Ground-state conditions that use the Hamiltonian: 8 electrons in 6 orbitals of propadienone with its C2–C3 bond stretched to 2.45 Å

Propadienone (C₃H₂O, SMILES C=C=C=O, with its heavy atoms numbered from the left), with its C2–C3 bond stretched from 1.27 to 2.45 Å. It lies in the xy plane. Bond lengths in Å: C3–O 1.17. We keep 8 electrons in 6 localized RHF/6-31G orbitals, and freeze the other 20. Filled in the mean field: 1 = sp(O), 2 = sp(C3), 3 = πz(C3–O), 4 = sp(C2). Empty: 5 = πz*(C3–O), 6 = p(C2).

H = Σ h_pq E_pq + ½ Σ (pq|rs)(E_pq E_rs − δ_qr E_ps), where E_pq = a_p†a_q + b_p†b_q, and a and b annihilate up and down electrons. Our bounds are for this finite model, defined by these rounded integrals, with h_pq = h_qp, (pq|rs) = (qp|rs) = (rs|pq) and all others zero. Repulsion integrals under 2 were replaced by their mean field. All energies are in millihartree.
h11 = −3813, h22 = −3083, h33 = −3502, h44 = −2397, h55 = −2971, h66 = −1929, h12 = 27, h14 = −16, h16 = −12, h24 = −66, h26 = −63, h35 = 217, h46 = 73
(11|11) = 895, (11|22) = 280, (11|33) = 634, (11|44) = 151, (11|55) = 452, (11|66) = 135, (22|22) = 654, (22|33) = 370, (22|44) = 289, (22|55) = 524, (22|66) = 246, (33|33) = 633, (33|44) = 179, (33|55) = 510, (33|66) = 158, (44|44) = 659, (44|55) = 227, (44|66) = 560, (55|55) = 568, (55|66) = 197, (66|66) = 609
(13|13) = 76, (15|15) = 39, (23|23) = 21, (24|24) = 3, (25|25) = 83, (26|26) = 5, (35|35) = 141, (46|46) = 90
(11|12) = 9, (11|16) = 9, (11|24) = −4, (11|26) = 12, (11|35) = −197, (11|46) = −5, (22|12) = −6, (22|14) = 2, (22|24) = 2, (22|26) = 34, (22|35) = 110, (22|46) = −23, (33|12) = −4, (33|14) = 2, (33|16) = 5, (33|24) = −5, (33|26) = 18, (33|35) = −121, (33|46) = −8, (44|16) = −3, (44|24) = 2, (44|26) = −18, (44|35) = 33, (55|12) = −9, (55|14) = 2, (55|16) = 3, (55|24) = −4, (55|26) = 28, (55|35) = 28, (55|46) = −14, (66|16) = −4, (66|24) = −3, (66|26) = −21, (66|35) = 27, (66|46) = −9
(12|35) = −6, (13|15) = −51, (13|25) = 5, (15|23) = −5, (15|25) = −14, (16|35) = −2, (23|25) = 40, (23|36) = 2, (23|56) = 3, (24|46) = −8, (25|36) = 3, (25|45) = −3, (25|56) = 7, (26|35) = 7, (26|46) = −2, (35|46) = −4

We want to raise a lower bound on the energy E of the lowest singlet by using that it is an eigenstate, and not just any state. The variational 2-RDM (two-electron reduced density matrix) lower bound, or bootstrap, is a semidefinite program. Its unknowns are the one- and two-body moments (expectation values), and it minimizes ⟨H⟩ under conditions that the true state meets. The moments that it finds, the minimizer, need not be those of any state. They can be taken real, and averaged over spin rotations and the changes of orbitals' signs that leave H unchanged. They obey the sum rules ⟨N⟩ = 8, ⟨E_pq N⟩ = 8⟨E_pq⟩ and ⟨S²⟩ = 0, with ⟨b_p†a_q S₊⟩ = 0 since S₊ = Σ a_p†b_p annihilates a singlet. The usual conditions are ⟨O†O⟩ ≥ 0 for every O that removes two electrons (the P condition), adds two (Q) or moves one (G), and each splits into a singlet and a triplet block by the spin of O. We first tried the removal, attachment and spin-flip conditions below on top of P, Q and G, with thresholds just under the exact ones, but together they closed under 1% of the gap. So, to give them more to do, we start with Q and G alone. At each step we try further conditions, going on to larger ones, up to a limit, if none gains much. We shortlist them by their results, and from that list keep the cheapest that gains at least two thirds as much as the best.

For orbital 1, say, n1 = E11, m1 = 2 − n1, S1 is its spin, and z1, s1 and d1 project on zero, single and double occupation. A configuration lists the number of electrons in each orbital. The upper bound comes from a trial state, here the lowest singlet eigenvector, at −15380.481. Its main configurations, with their weights rounded down, are 222200 94.3%, 222002 2.4%, 220220 1.8%, 202220 0.80%, 221210 0.19%, 212102 0.07%. Numbers are computed in floating point unless they are called proved. Proved bounds are rounded outwards. Unproved energies and gains can be off by 1 in their last digit, as we round them so that they add up. Working uses the printed numbers, an expectation value given without working uses the unrounded moments, and a 0 may be a small number rounded.

If O takes the state into sectors whose energies are all at least E + Δ, then ⟨O†[H, O]⟩ ≥ Δ⟨O†O⟩. With O a combination of single annihilators (removal) or creators (attachment), this is a matrix condition on the two-body moments, as in the extended Koopmans theorem. For spin flips, O is a combination of the a_p†b_q, and we add the same inequality for O†, which cancels the three-body terms.

We need proved thresholds Δ. The trial state proves E ≤ −15380.481, and P, Q and G prove these bounds on the neighbouring sectors, all rounded outwards.
Removing an electron gives a doublet, at least −14958.525. So removal energies are at least −14958.525 − (−15380.481) ≥ 421.
Adding an electron gives a doublet, at least −15205.822. So attachment energies are at least −15205.822 − (−15380.481) ≥ 174.
Flipping a spin gives a triplet, at least −15276.365. So spin-flip energies are at least −15276.365 − (−15380.481) ≥ 104.

Step 1. Q and G give −15381.415, which leaves a gap of 0.934. We show a few of the moments, rounded, in units of 10⁻⁴. We mostly pick ones that differ a lot from the trial state's, or that a test below depends on.
moment | meaning | trial state | minimizer
d6 | p(C2) doubly occupied | 265 | 251
n6 | electrons in p(C2) | 534 | 569
m3n6 | holes in πz(C3–O) times electrons in p(C2) | 26 | 447
n5n6 | electrons in πz*(C3–O) times electrons in p(C2) | 35 | 512
S5·S6 | spin correlation of πz*(C3–O) and p(C2) | −1 | −42
E52² | a pair from sp(C3) to πz*(C3–O) | −1786 | −1857
E53² | a pair from πz(C3–O) to πz*(C3–O) | −2708 | −2740
Against the trial state, the minimizer changes the terms of H that move no electrons by +1.03. Among the others, it saves most on moving a pair from sp(C3) to πz*(C3–O) (−0.59), then a pair from πz(C3–O) to πz*(C3–O) (−0.45), then two electrons from sp(C3) and πz(C3–O) to πz*(C3–O) and p(C2) (−0.30).
With K = n5 + n6 electrons excited, ⟨K(K − 1)⟩/⟨K⟩ would be 1 for double excitations alone. It is 1.04 in the trial state and 1.76 in the minimizer, whose excitations come in larger bunches.

The largest Δ at which each condition holds in the trial state is 457 for removal, 192 for attachment and 113 for spin flips, and in the minimizer 457, 193 and 55. That leaves out the eigenvectors of the right-hand side's matrix with eigenvalues under 0.0001.

At each step we search separately for broken removal, attachment and spin-flip inequalities, and reserve up to two numbered tests for them in this step, and up to one in each later step, even if other kinds of test promise more. To find the other numbered tests, we scan thousands of simple inequalities at the minimizer, and pick a few that it breaks, favouring short ones with a large estimated gain. For contrast, we sometimes add one that it meets.

(1) This tests the energy of flipping a spin in p(C2), with O = a6†b6. We write out the commutator's largest terms, with the moments as plain numbers, and add the others last.
⟨[O†, [H, O]]⟩ = ⟨−7 E62E53 − 28 E62n5 + 4 E53E64 + 18 E62m3 − 23 E64m2 + 240 S4·S6 − 7 E62E35 + …⟩ = −7(−0.0389) − 28(−0.0035) + 4(0.0212) + 18(−0.0031) − 23(−0.0024) + 240(−0.0002) − 7(0.0062) + 0.09 ≈ 0.45
⟨O†O + OO†⟩ = ⟨n6 − 2 d6⟩ = 0.0066
With Δ = 104, ⟨[O†, [H, O]]⟩ − Δ⟨O†O + OO†⟩ = 0.45 − 104(0.0066) ≈ −0.24, which is impossible. The trial state gives 0.2. Mixing in 0.24/0.44 ≈ 55% of the trial state would repair it, so alone it can close at most that much of the gap.

(2) An odd number of electrons in sp(C2), πz*(C3–O) and p(C2) leaves a net spin. With Y = m4 + n5 − n6 − 1 and T = S4 + S5 + S6, Y + 2Tz is odd, so its square is at least 1, and averaging over rotations gives 3Y² + 4T² ≥ 3.
⟨Y²⟩ = ⟨1 − m4 − n5 + 3 n6 + 2 z4 + 2 d5 + 2 d6 + 2 m4n5 − 2 m4n6 − 2 n5n6⟩ = 10000 − 528 − 601 + 3(569) + 2(259) + 2(264) + 2(251) + 2(428) − 2(1048) − 2(512) = 9862
⟨T²⟩ = ⟨¾ s4 + ¾ s5 + ¾ s6 + 2 S4·S5 + 2 S4·S6 + 2 S5·S6⟩ = ¾(9) + ¾(73) + ¾(66) + 2(2) + 2(−2) + 2(−42) = 27
⟨3Y² + 4T² − 3⟩ = 3(9862) + 4(27) − 30000 = −306, which is impossible. The trial state gives 133. So alone it can close at most 306/439 ≈ 70% of the gap.

Erdahl's T1 condition is ⟨O†O + OO†⟩ ≥ 0 for any sum O of products of three annihilators. The three-body terms cancel. Braces limit O to some orbitals. Doublet or quartet limits O to that spin. We can ask that a few orbitals have a positive reduced density matrix, with only the electron numbers and spins that the other orbitals can complete. Its higher moments are new unknowns, shared with any other condition on those orbitals.
A condition's cost is its number of Lagrange multipliers: one for an equation or inequality, and r(r + 1)/2 for each spin block with r rows, which makes 2034 for P, Q and G. Its least eigenvalue is that of its matrix at the current minimizer, in the moments' units, with a row for each distinct product of operators. Its gain is the rise in the bound when we add it and solve again. A density matrix has a row for each allowed state. Higher moments are chosen to make the least eigenvalue as large as possible, even where kept conditions share them.
To search for good orbitals for a type of condition, we estimate the gains of many choices, solve with up to three of the most promising, and list the best. Other candidates may just take the orbitals of a numbered test. In all we solve with 12 conditions, and list 10.
condition | cost | least eigenvalue | gain
(1) alone | 1 | – | 0.062
(2) alone | 1 | – | 0.143
removal energies ≥ 421 | 21 | – | 0.000
attachment energies ≥ 174 | 21 | – | 0.000
doublet T1 on {2,4,6} | 36 | −20 | 0.413
T1 on {2,4,6} | 37 | −20 | 0.413
density matrix of {4,5,6} | 91 | −19 | 0.380
triplet P | 120 | 17 | 0.000
singlet P | 231 | −152 | 0.333
spin-flip energies ≥ 104 | 666 | – | 0.147
We keep doublet T1 on {2,4,6}, and the gap falls to 0.521.

Step 2.
moment | meaning | trial state | minimizer
m3m4 | holes in πz(C3–O) times holes in sp(C2) | 24 | 414
m3n6 | holes in πz(C3–O) times electrons in p(C2) | 26 | 435
m4n6 | holes in sp(C2) times electrons in p(C2) | 1044 | 1072
n5n6 | electrons in πz*(C3–O) times electrons in p(C2) | 35 | 463
E53² | a pair from πz(C3–O) to πz*(C3–O) | −2708 | −2741
⟨K(K − 1)⟩/⟨K⟩ is 1.74, against 1.04 in the trial state.

(3) X = n6 − m4, the electrons in sp(C2) and p(C2) less 2, takes integer values, so X² ≥ X.
⟨X⟩ = ⟨n6 − m4⟩ = 560 − 539 = 21
⟨X²⟩ = ⟨m4 + n6 + 2 z4 + 2 d6 − 2 m4n6⟩ = 539 + 560 + 2(259) + 2(271) − 2(1072) = 15
⟨½X(X − 1)⟩ = ½(15) − ½(21) = −3, which is impossible. The trial state gives 2.9. So alone it can close at most 3/5.9 ≈ 51% of the gap.

(4) An odd number of electrons in πz(C3–O), πz*(C3–O) and p(C2) leaves a net spin. With Y = m3 − 2 m4 − n5 + n6 + 1 and T = S3 + S5 + S6, Y + 2Tz is odd, so 3Y² + 4T² ≥ 3.
⟨Y²⟩ = ⟨1 + 3 m3 − n5 + 3 n6 + 2 z3 + 8 z4 + 2 d5 + 2 d6 − 4 m3m4 − 2 m3n5 + 2 m3n6 + 4 m4n5 − 4 m4n6 − 2 n5n6⟩ = 10000 + 3(417) − 595 + 3(560) + 2(197) + 8(259) + 2(272) + 2(271) − 4(414) − 2(810) + 2(435) + 4(420) − 4(1072) − 2(463) = 9948
⟨T²⟩ = ⟨¾ s3 + ¾ s5 + ¾ s6 + 2 S3·S5 + 2 S3·S6 + 2 S5·S6⟩ = ¾(24) + ¾(50) + ¾(19) + 2(−18) + 2(1) + 2(−13) = 9.75
⟨3Y² + 4T² − 3⟩ = 3(9948) + 4(9.75) − 30000 = −117, which is impossible. The trial state gives 146. So alone it can close at most 117/263 ≈ 44% of the gap.

Three sets in braces give the orbitals for each of O's three factors. The stability condition is ⟨[O†, [H, O]]⟩ ≥ 0 for every combination O of the E_pq, which keeps N and S and so can't lower the energy.
We solve with 15 conditions, and list 12.
condition | cost | least eigenvalue | gain
(4) alone | 1 | – | 0.011
(3) alone | 1 | – | 0.024
(3) for every choice of orbitals | 15 | – | 0.024
removal energies ≥ 421 | 21 | – | 0.000
attachment energies ≥ 174 | 21 | – | 0.000
T1 on {2,4,6} | 37 | 0 | 0.000
triplet P | 120 | 7.1 | 0.000
T1 on {3}{1,2,4,5}{1,2,4,5} | 157 | −15 | 0.119
doublet T1 on {4}{2,3,5,6}{2,4,5,6} | 190 | −52 | 0.019
singlet P | 231 | −97 | 0.023
stability condition | 666 | – | 0.000
spin-flip energies ≥ 104 | 666 | – | 0.001
The last addition has cut the gain of T1 on {2,4,6} from 0.413 to 0.000. We keep T1 on {3}{1,2,4,5}{1,2,4,5}, and the gap falls to 0.402.

Step 3.
moment | meaning | trial state | minimizer
m3m4 | holes in πz(C3–O) times holes in sp(C2) | 24 | 468
m3n6 | holes in πz(C3–O) times electrons in p(C2) | 26 | 475
n5n6 | electrons in πz*(C3–O) times electrons in p(C2) | 35 | 489
E53 | an electron from πz(C3–O) to πz*(C3–O) | 541 | 546
E53² | a pair from πz(C3–O) to πz*(C3–O) | −2708 | −2753
⟨K(K − 1)⟩/⟨K⟩ is 1.83, against 1.04 in the trial state.

(5) An orbital that is empty or doubly occupied acts as a spin ½ (Anderson's pseudospin), which adding a pair flips. W = ¼[(n5 − 1)(n6 − 1) − (E56² + E65²)] is a product of the pseudospins of πz*(C3–O) and p(C2). It is ¼ or −¾ if neither is singly occupied, and otherwise 0. So W ≤ ¼(1 − s5).
⟨¼(1 − s5) − W⟩ = ⟨¼ n6 + ½ d5 − ¼ n5n6 + ½ E65²⟩ = ¼(544) + ½(285) − ¼(489) + ½(−84) ≈ 114, so it holds. The trial state gives 275.

T2 is like T1, but for products of a creator followed by two annihilators.
(6) This tests the amplitude for moving a pair from sp(C2) to p(C2) with the T2 operators u = E34a4, v = E56a4, w = E54a6 and x = E36a6, writing (u,v) for ⟨u†v + vu†⟩.
(u,u) = ⟨½ m3 + z4 − ½ m3m4⟩ = 234
(v,v) = ⟨n6 + ½ m4n5 − ½ m4n6 − ½ n5n6 − 2 S5·S6⟩ = 15
(w,w) = ⟨n6 + ½ m4n5 − ½ m4n6 − ½ n5n6 − 2 S4·S5⟩ = 13
(x,x) = ⟨1 − ½ m3 − n6 + d6 + ½ m3n6⟩ = 9754
(u,v) = ⟨½ E34E65⟩ = 39
(u,w) = ⟨−½ E34E65 − ½ E64E35⟩ = 1
(u,x) = ⟨½ E64²⟩ = −1586
(v,w) = ⟨−½ n6 − ¼ m4n5 + ¼ m4n6 + ¼ n5n6 + S4·S5 − S4·S6 + S5·S6⟩ = −9
(v,x) = ⟨−½ E53E64 − ½ E63E54⟩ = −114
(w,x) = ⟨½ E63E54⟩ = 6
For O = 7u − 3v − 2w + x, (O,O) = 49(234) + 9(15) + 4(13) + 9754 − 42(39) − 28(1) + 14(−1586) + 12(−9) − 6(−114) − 4(6) = −1911, which is impossible. The trial state gives 8724.

We solve with 17 conditions, and list 12. From a long list like this one we also drop some at random, but never the best of all.
condition | cost | least eigenvalue | gain
(3) alone | 1 | – | 0.000
(6) with any coefficients | 10 | −33 | 0.020
attachment energies ≥ 174 | 21 | – | 0.000
removal energies ≥ 421 | 21 | – | 0.000
triplet P | 120 | 2.3 | 0.000
T1 on {2,4}{3,5}{4,6} | 126 | −3.9 | 0.026
T1 on {3,4,5,6} | 220 | −45 | 0.036
singlet P | 231 | −47 | 0.003
T2 on {3,4,6}†{4,6}{3,4,6} | 345 | −113 | 0.102
doublet T1 on {4,6}{2,3,5}{2,3,4,5} | 378 | −7.9 | 0.033
density matrix of {2,4,5,6} | 507 | −8.7 | 0.327
spin-flip energies ≥ 104 | 666 | – | 0.000
We keep the density matrix of {2,4,5,6}, and the gap falls to 0.075.

Step 4. The unit is now 10⁻⁵.
moment | meaning | trial state | minimizer
m1m4 | holes in sp(O) times holes in sp(C2) | 6 | 49
m1n6 | holes in sp(O) times electrons in p(C2) | 7 | 55
n5n6 | electrons in πz*(C3–O) times electrons in p(C2) | 346 | 412
E53 | an electron from πz(C3–O) to πz*(C3–O) | 5407 | 5406
E53² | a pair from πz(C3–O) to πz*(C3–O) | −27083 | −27114
Against the trial state, the minimizer changes the terms of H that move no electrons by +0.216. Among the others, it saves most on moving an electron from πz(C3–O) to πz*(C3–O) (−0.058), then a pair from πz(C3–O) to πz*(C3–O) (−0.044), then a pair from sp(C2) to p(C2) (−0.035).

T2′ extends T2 by letting each of its two squares add its own single annihilators, on any of the same orbitals, to O.
We solve with 20 conditions, and list 12.
condition | cost | least eigenvalue | gain
removal energies ≥ 421 | 21 | – | 0.000
attachment energies ≥ 174 | 21 | – | 0.000
triplet P | 120 | 13 | 0.000
singlet P | 231 | −25 | 0.000
T2′ on {1,4,6} | 606 | −6.7 | 0.002
spin-flip energies ≥ 104 | 666 | – | 0.000
T1 on {1,2,3,4,6} | 875 | −11 | 0.004
T1 on {3,5}{1,2,4,5}{1,2,4,5,6} | 1082 | −3.3 | 0.004
quartet T2 on {1,2,4,6}†{1,3,4,5,6}{2,3,4,5,6} | 1830 | −12 | 0.011
doublet T1 | 2485 | −41 | 0.013
all of T1 | 2695 | −41 | 0.013
T2′ on {1,2,3,5,6}†{2,3,6}{2,3,4,5} | 7363 | −41 | 0.029
We keep T2′ on {1,2,3,5,6}†{2,3,6}{2,3,4,5}, and the gap falls to 0.046.

Step 5.
moment | meaning | trial state | minimizer
m1m4 | holes in sp(O) times holes in sp(C2) | 6 | 41
m1n6 | holes in sp(O) times electrons in p(C2) | 7 | 47
n5n6 | electrons in πz*(C3–O) times electrons in p(C2) | 346 | 372
E53 | an electron from πz(C3–O) to πz*(C3–O) | 5407 | 5403
E64² | a pair from sp(C2) to p(C2) | −31603 | −31632

condition | cost | least eigenvalue | gain
attachment energies ≥ 174 | 21 | – | 0.000
removal energies ≥ 421 | 21 | – | 0.000
triplet P | 120 | 11 | 0.000
singlet P | 231 | −0.04 | 0.000
spin-flip energies ≥ 104 | 666 | – | 0.000
doublet T1 | 2485 | −2.5 | 0.005
all of T1 | 2695 | −2.5 | 0.005
T2′ on {2,3,4,5,6} | 10455 | −13 | 0.022
T2 on {1,2,3,5,6}†{1,2,3,4,5,6}{1,2,3,4,5,6} | 19140 | −6.8 | 0.029
We keep T2′ on {2,3,4,5,6}, and the gap falls to 0.024.

How much does the threshold matter? The least spin-flip energy, from the sectors' lowest eigenvalues, is 113.2. We impose the spin-flip condition with several thresholds, valid or not.
Δ | bound at the start | with our other additions
−96 | −15381.415 | −15380.505
104 | −15381.268 | −15380.505
118 | −15374.321 | −15370.805
133 | over 100 above the trial state | over 100 above the trial state
213 | over 100 above the trial state | over 100 above the trial state
From Δ = 118 on, a result lies above the trial state's −15380.481. So a threshold that is only guessed can give a false bound.

Our five additions cost 18518. Leaving out each addition in turn would lose 0.000, 0.000, 0.023, 0.002 and 0.022. So T1 on {3}{1,2,4,5}{1,2,4,5}, for one, could now be dropped. For comparison, P, Q and G leave 0.601 alone, or 0.006 with all of T2′.

For the conditions that we kept, the Lagrange multipliers write H as a constant plus terms with nonnegative expectation values (a sum-of-squares certificate, too long to print). Rounding them and the trial state, checking in exact arithmetic and rounding the result outwards proves −15380.506 ≤ E ≤ −15380.481.
Evaluating the certificate in the trial state shows where the remaining gap is, rounded so as to add up: 0.004 in Q, 0.003 in G, 0.002 in T1 on {3}{1,2,4,5}{1,2,4,5}, 0.004 in the density matrix of {2,4,5,6}, 0.002 in T2′ on {1,2,3,5,6}†{2,3,6}{2,3,4,5} and 0.009 in T2′ on {2,3,4,5,6}. The other condition has under 0.001.